Bound states of a waveguide link with two leads

· ↑ · A · ·
· B C D E F
· · · G · ·
H I · J K ·
· L M N · ·
· ↓ · · · ·

A to N are unit squares. Each arrow continues its row or column to infinity. With hard walls, bound the eigenvalues λₙ of −∇² below the continuum.

Bounds are rounded outwards (lower ones down, upper ones up). Gaps and binding energies come from the printed numbers.

The leads are 1 wide, so the continuum's edge is π² = 9.869604. Cutting off the leads and separating these pieces, with Neumann conditions on all sides that aren't entirely wall, can only lower any level that lies below the edge:

piece | size | hard on | levels/π²
A | 1×1 | left, right, top | too high: 1 + (1/2)² = 5/4
B | 1×1 | left, bottom | (1/2)² + (1/2)² = 1/2; too high: (1/2)² + (3/2)² = 5/2
C, M | 1×1 | bottom, top | too high: 0 + 1 = 1
D | 1×1 | no side | 0 + 0 = 0; too high: 0 + 1 = 1
EF | 2×1 | right, bottom, top | too high: (1/4)² + 1 = 17/16
G | 1×1 | left, right | too high: 1 + 0 = 1
HI | 2×1 | left, right, top | (1/2)² + (1/2)² = 1/2; too high: 1 + (1/2)² = 5/4
JK | 2×1 | left, right | (1/2)² + 0 = 1/4; too high: 1 + 0 = 1
L | 1×1 | left | (1/2)² + 0 = 1/4; too high: (1/2)² + 1 = 5/4
N | 1×1 | right, bottom | (1/2)² + (1/2)² = 1/2; too high: (1/2)² + (3/2)² = 5/2

With six values below 1, at most six levels lie there. Hard walls around BCDEF give 26/25, too high to show binding.

Cut each lead off. A hard wall at the cut raises the levels. A Robin wall with the coefficient κ = √(t − ε), where t is that lead's threshold, can only lower any level that lies below the energy ε. With ε at the edge, finite elements (Lehmann–Goerisch from below, Ritz from above) bracket the count:

lead kept, in widths | Robin levels ≥ | hard levels ≤ | count | time
0 | 6.502, 6.833, 7.792, 8.351, 10.44 | 6.526, 7.739, 8.616, 10.59 | 3 to 4 | 0.5 s
1/2 | 6.516, 7.434, 7.839, 9.000, 10.45 | 6.520, 7.638, 7.979, 9.992 | 3 to 4 | 0.6 s
3/2 | 6.517, 7.541, 7.879, 9.229, 10.31 | 6.519, 7.553, 7.888, 9.400, 10.50 | 4 | 0.6 s

Putting ε at each level gives the lower bounds below, and trial tails that decay at the rate κ give the upper ones. Binding is the edge minus the upper bound.

n | κ | lower | upper | binding/edge | gap/binding
1 | 1.83 | 6.51759 | 6.51795 | 34.0% | 0.011%
2 | 1.523 | 7.54696 | 7.54717 | 23.5% | 0.0090%
3 | 1.408 | 7.88359 | 7.88385 | 20.1% | 0.013%
4 | 0.7543 | 9.30011 | 9.30039 | 5.77% | 0.049%

So exactly four levels lie below the edge. The maps give the trial probabilities in percent (uncertified), with the sign of ψ, or ± where both signs matter.

n = 1, with under 1% in the leads:
 ·  ·  ·  7  ·  ·
 ·  1  8 66  8 <1
 ·  ·  ·  9  ·  ·
<1 <1  ·  1 <1  ·
 · <1 <1 <1  ·  ·

n = 2, with 5% in the leads:
  ·   ·   ·  <1   ·   ·
  ·  <1  <1  −1  <1  <1
  ·   ·   ·  +1   ·   ·
 +2 +12   · +16  +3   ·
  · +36 +14 +10   ·   ·

n = 3, with 3% in the leads:
  ·   ·   ·  <1   ·   ·
  ·  <1  <1  −1  <1  <1
  ·   ·   ·  +5   ·   ·
 −1  −8   · +40  +8   ·
  · −20  ±3 +11   ·   ·

n = 4, with 34% in the leads:
  ·   ·   ·  <1   ·   ·
  · +47 +16  −2  −1  <1
  ·   ·   ·  <1   ·   ·
 <1  <1   ·  <1  <1   ·
  ·  <1  <1  <1   ·   ·